Local energies for atoms coupled to cavities on two tetrahedra that share an edge

The bonds ⟨ij⟩ are 1–2, 1–3, 1–4, 2–3, 2–4, 3–4, 3–5, 3–6, 4–5, 4–6, 5–6. N bosonic excitations hop by −Σ t(bᵢ†bⱼ + bⱼ†bᵢ). On sites 1, 2, 5 and 6 a two-level atom holds at most one, at energy δ, and elsewhere a cavity holds any number, at energy 0. Enclose the lowest eigenvalue E₀ for
  (a) N = 2; t = 3; δ = −2
  (b) N = 2; t = 1 on 3–4, 3 on 1–2, 5–6 and 2 elsewhere; δ = −2
  (c) N = 2; t = 1; δ = −4

Bounds are rounded outwards (lower ones down, upper ones up). Percentages come from the rounded numbers as printed.

(a) Use the symmetric wavefunction ψ of the N positions, labelled by the sites' occupations. A hop from a site with n bosons then carries a factor n. No off-diagonal element is positive, so by Perron–Frobenius some ground state is nonnegative and has every symmetry. Up to the site permutations (1 5 2 6), (1 2) and (3 4), the amplitudes (with their weights) are ψ₁ on 110000 (4), ψ₂ on 101000 (16), ψ₃ on 100010 (8), ψ₄ on 002000 (2), ψ₅ on 001100 (2). The weight w counts the configurations that share an amplitude, times N!/Π nᵢ!. H is symmetric for the squared norm Σ wψ², and ⟨H⟩ = Σ wψ(Hψ)/Σ wψ². On the amplitudes, H acts as
  (Hψ)₁ = −4ψ₁ − 12ψ₂
  (Hψ)₂ = −3ψ₁ − 8ψ₂ − 6ψ₃ − 3ψ₄ − 3ψ₅
  (Hψ)₃ = −12ψ₂ − 10ψ₃
  (Hψ)₄ = −24ψ₂ − 6ψ₅
  (Hψ)₅ = −24ψ₂ − 6ψ₄
The row sums are −16, −23, −22, −30, −30, so E₀ ≥ −30 (Gershgorin).

For any positive ψ, the lowest level is a weighted average of the entry-by-entry ratios Hψ/ψ, as the overlap of ψ with that nonnegative ground state shows. So the least ratio is a lower bound (Barta), while ⟨H⟩ is an upper bound. ψ = (2, 3, 3, 4, 4) gives Hψ = (−44, −72, −66, −96, −96), with ratios −22, −24, −22, −24, −24. The least gives E₀ ≥ −24, and ⟨H⟩ = (−352 − 3456 − 1584 − 768 − 768)/(16 + 144 + 72 + 32 + 32) = −866/37 ≤ −23.4054.

ψ = (7, 11, 10, 15, 15) gives Hψ = (−160, −259, −232, −354, −354), with ratios of about −22.86, −23.55, −23.2, −23.6, −23.6. The least gives E₀ ≥ −118/5 = −23.6, and ⟨H⟩ = (−4480 − 45584 − 18560 − 10620 − 10620)/(196 + 1936 + 800 + 450 + 450) ≤ −23.4509.

ψ = (40, 64, 57, 88, 88) gives Hψ = (−928, −1502, −1338, −2064, −2064), with ratios of about −23.2, −23.47, −23.47, −23.45, −23.45. The least gives E₀ ≥ −446/19 ≥ −23.4737, and ⟨H⟩ = (−148480 − 1538048 − 610128 − 363264 − 363264)/(6400 + 65536 + 25992 + 15488 + 15488) ≤ −23.4529.

Hence −23.4737 ≤ E₀ ≤ −23.4529, a gap of 0.11% of the trial energy's depth below the best unsymmetrized configuration (at −4). Numerically (uncertified) E₀ ≈ −23.4532, so the lower bound has 99% of the slack.

(b) Now
  (Hψ)₁ = −4ψ₁ − 8ψ₂
  (Hψ)₂ = −2ψ₁ − 6ψ₂ − 4ψ₃ − 2ψ₄ − 2ψ₅
  (Hψ)₃ = −8ψ₂ − 10ψ₃
  (Hψ)₄ = −16ψ₂ − 2ψ₅
  (Hψ)₅ = −16ψ₂ − 2ψ₄
The row sums are −12, −16, −18, −18, −18, so E₀ ≥ −18.

ψ = (4, 5, 6, 6, 6) gives Hψ = (−56, −86, −100, −92, −92), with ratios of about −14, −17.2, −16.67, −15.33, −15.33. The least gives E₀ ≥ −86/5 = −17.2, and ⟨H⟩ = (−896 − 6880 − 4800 − 1104 − 1104)/(64 + 400 + 288 + 72 + 72) = −33/2 = −16.5.

ψ = (6, 9, 11, 10, 10) gives Hψ = (−96, −150, −182, −164, −164), with ratios of about −16, −16.67, −16.55, −16.4, −16.4. The least gives E₀ ≥ −50/3 ≥ −16.6667, and ⟨H⟩ = (−2304 − 21600 − 16016 − 3280 − 3280)/(144 + 1296 + 968 + 200 + 200) = −5810/351 ≤ −16.5527.

ψ = (32, 50, 61, 55, 55) gives Hψ = (−528, −828, −1010, −910, −910), with ratios of about −16.5, −16.56, −16.56, −16.55, −16.55. The least gives E₀ ≥ −16.56, and ⟨H⟩ = (−67584 − 662400 − 492880 − 100100 − 100100)/(4096 + 40000 + 29768 + 6050 + 6050) ≤ −16.5541.

Hence −16.56 ≤ E₀ ≤ −16.5541, a gap of 0.047% of the trial energy's depth below the best unsymmetrized configuration (at −4). Numerically E₀ ≈ −16.55420, so the lower bound has 98% of the slack.

(c) Now
  (Hψ)₁ = −8ψ₁ − 4ψ₂
  (Hψ)₂ = −ψ₁ − 6ψ₂ − 2ψ₃ − ψ₄ − ψ₅
  (Hψ)₃ = −4ψ₂ − 10ψ₃
  (Hψ)₄ = −8ψ₂ − 2ψ₅
  (Hψ)₅ = −8ψ₂ − 2ψ₄
The row sums are −12, −11, −14, −10, −10, so E₀ ≥ −14.

ψ = (3, 3, 5, 3, 3) gives Hψ = (−36, −37, −62, −30, −30), with ratios of about −12, −12.33, −12.4, −10, −10. The least gives E₀ ≥ −62/5 = −12.4, and ⟨H⟩ = (−432 − 1776 − 2480 − 180 − 180)/(36 + 144 + 200 + 18 + 18) = −631/52 ≤ −12.1346.

ψ = (5, 5, 9, 4, 4) gives Hψ = (−60, −61, −110, −48, −48), with ratios of about −12, −12.2, −12.22, −12, −12. The least gives E₀ ≥ −110/9 ≥ −12.2223, and ⟨H⟩ = (−1200 − 4880 − 7920 − 384 − 384)/(100 + 400 + 648 + 32 + 32) = −3692/303 ≤ −12.1848.

ψ = (45, 47, 86, 37, 37) gives Hψ = (−548, −573, −1048, −450, −450), with ratios of about −12.18, −12.19, −12.19, −12.16, −12.16. The least gives E₀ ≥ −573/47 ≥ −12.1915, and ⟨H⟩ = (−98640 − 430896 − 721024 − 33300 − 33300)/(8100 + 35344 + 59168 + 2738 + 2738) ≤ −12.1859.

Hence −12.1915 ≤ E₀ ≤ −12.1859, a gap of 0.13% of the trial energy's depth below the best unsymmetrized configuration (at −8). Numerically E₀ ≈ −12.18600, so the lower bound has 98% of the slack.